A donor in a parabolic dot

The confinement has ω_x = 0.5, ω_y = 0.5 and ω_z = 4. In effective atomic units and without spin, H = ½p² + 0.125x² + 0.125y² + 8z² − 1/r. Enclose E, the lowest level with L_z = m = 1 and odd parity under z → −z, in the 3D continuum.

Bounds, including intermediate ones, are rounded outwards (lower ones down, upper ones up). Gaps and percentages come from the printed numbers.

Expanded, H = H₀ − 1/r with H₀ = ½p² + 0.125ρ² + 8z², where ρ² = x² + y². Its transverse frequency is 0.5. Its spectrum in the sector starts at E₀ = 2·0.5 + 1.5·4 = 7.

Dropping the harmonic terms leaves the Coulomb level n = 3, so E ≥ −1/18. The tangent 0.125ρ² ≥ 0.4898 − 0.48/ρ² turns |m| = 1 into 0.2 and n into 2.2, so dropping the well in z, E ≥ 0.3864. Giving 0.06p² to the attraction puts its level n = 3 at −(1/18)/0.12. Then H₀ − 0.06p² starts at 7·√0.88 ≥ 6.5665. Together, E ≥ 6.1035. From above, the trial function r² e^(−λr) with nℓ = 3d has ⟨H⟩ = 0.5λ² − (1/3)λ + 49/λ², and λ = 3.2 gives E ≤ 8.8385.

To prove E ≥ ε, show that H − ε has no negative eigenvalue. For a share t of the kinetic energy, write H − ε = [t(p² + λ²)/2 − 1/r] + W. The bracket is diagonal in the Sturmians, which are Coulomb functions with the common exponent λ and ⟨1/r⟩ = 1. Its entries are tλn − 1, with n = radial nodes + ℓ + 1, so only the first few are negative. If W ≥ 0, then W ≥ WP(PWP)⁻¹PW for any projector P (Aronszajn), and with P on a few Sturmians that leaves a finite matrix. For one function φ, with w = ⟨s, Wφ⟩ on each Sturmian s, the determinant changes sign, so that one negative eigenvalue is lifted, if ⟨φ, Wφ⟩ + Σw²/(tλn − 1) < 0. Sturmians left out of a table have w = 0.

Take t = 0.08, λ = 3.5 and ε = 6.22. Then H₀ − 0.04p² starts at 7·√0.92 ≥ 6.7141. That is at least ε + tλ²/2 = 6.71, so W ≥ 0. For the single Sturmian φ with nℓ = 3d,
  Wφ = [9.66/r − 12.345 + 0.125ρ² + 8z²]φ.
The table has each operator's element between s and φ at λ = 1. By scaling, w is their sum with the weights −12.345/3.5 ≈ −3.52714, 0.125/3.5³ ≈ 0.00291545 and 8/3.5³ ≈ 0.186589, plus 9.66 for s = φ.
s (nℓ) | overlap | ρ² | z² | w | tλn − 1 | w²/(tλn − 1)
3d | 3 | 24 | 18 | 2.507 | −0.16 | −39.28
4d | −√6/2 | −12√6 | −9√6 | 0.1207 | 0.12 | 0.1214
5d | 0 | 24√21/7 | 18√21/7 | 2.245 | 0.4 | 12.60
5g | 0 | −30√14/7 | 30√14/7 | 2.945 | 0.4 | 21.68
6d | 0 | −6√14/7 | −9√14/14 | −0.4582 | 0.68 | 0.3087
6g | 0 | 6√35/7 | −6√35/7 | −0.9314 | 0.68 | 1.276
The last column and ⟨φ, Wφ⟩ = 2.507 add up to −0.79 < 0. That lifts the bracket's only negative entry, so E ≥ 6.22.

Now P takes all Sturmians with n ≤ N. The upper bound is Rayleigh–Ritz's in the same shells, with its own λ, and both are checked in interval arithmetic.
N | functions | λ | t | lower | upper | gap/binding | seconds, given λ
3 | 1 | 3.5 | 0.08 | 6.22 | 9.0 | 4.6 | 0.008
4 | 2 | 2.9 | 0.095 | 6.25 | 8.5 | 3.7 | 0.008
5 | 4 | 4 | 0.06 | 6.306 | 7.25 | 1.6 | 0.009
7 | 9 | 4 | 0.0563 | 6.345 | 6.73 | 0.64 | 0.01
9 | 16 | 5 | 0.039 | 6.374 | 6.54 | 0.27 | 0.01
12 | 30 | 5 | 0.0381 | 6.3889 | 6.445 | 0.093 | 0.01
16 | 56 | 5 | 0.03777 | 6.39440 | 6.4012 | 0.011 | 0.03
22 | 110 | 6 | 0.0281 | 6.395007 | 6.39526 | 4.2e-4 | 0.07
30 | 210 | 8 | 0.01703 | 6.395055 | 6.3950763 | 3.5e-5 | 0.3
42 | 420 | 10 | 0.0113 | 6.395075179 | 6.395075231 | 8.6e-8 | 0.9
The binding energy obeys 0.604924769 ≤ E₀ − E ≤ 0.604924821, and relative gaps use its lower end. The earlier lower bounds fall short of the best upper one by 1070% (free atom), 993% (tangent), 48% (shared kinetic energy) and 29% (one-function projection). For a host like GaN (mass 0.22, permittivity 9.5) the energy unit is 66.3 meV, so this level lies about 40.1 meV below E₀.

Keeping only the lowest angular momenta, at N = 30 and the same λ, with t searched afresh:
max ℓ | its weight in ψ at N = 42 (uncertified) | lower | upper
2 | 0.5198 | 6.07 | 8.3
4 | 0.3048 | 6.28 | 7.11
6 | 0.1192 | 6.349 | 6.69
8 | 0.0395 | 6.376 | 6.52
10 | 0.0120 | 6.3877 | 6.443

The best Ritz function's moments (uncertified), with the first trial's in brackets, are ⟨1/r⟩ ≈ 0.645 (1.07), ⟨ρ²⟩ ≈ 3.10 (0.781) and ⟨z²⟩ ≈ 0.371 (0.586).

Varying a factor on the confining frequencies:
factor | E₀ | binding at least | at most
0.3 | 2.1 | 0.34979 | 0.34983
0.7 | 4.9 | 0.51264 | 0.51265
1 | 7 | 0.60492 | 0.60493
1.4 | 9.8 | 0.70853 | 0.70854

The sector's lowest level of H + gρ² is concave in g, and its slope is the mean ⟨ρ²⟩. So the chords between lower bounds at ±g and E ≤ 6.395075231 enclose that mean.
g | lower at g | lower at −g | mean ≥ | ≤
0.04 | 6.512084194 | 6.261494570 | 2.92 | 3.34
0.004 | 6.407405929 | 6.382583075 | 3.082 | 3.124
0.0004 | 6.396315402 | 6.393833342 | 3.1004 | 3.1048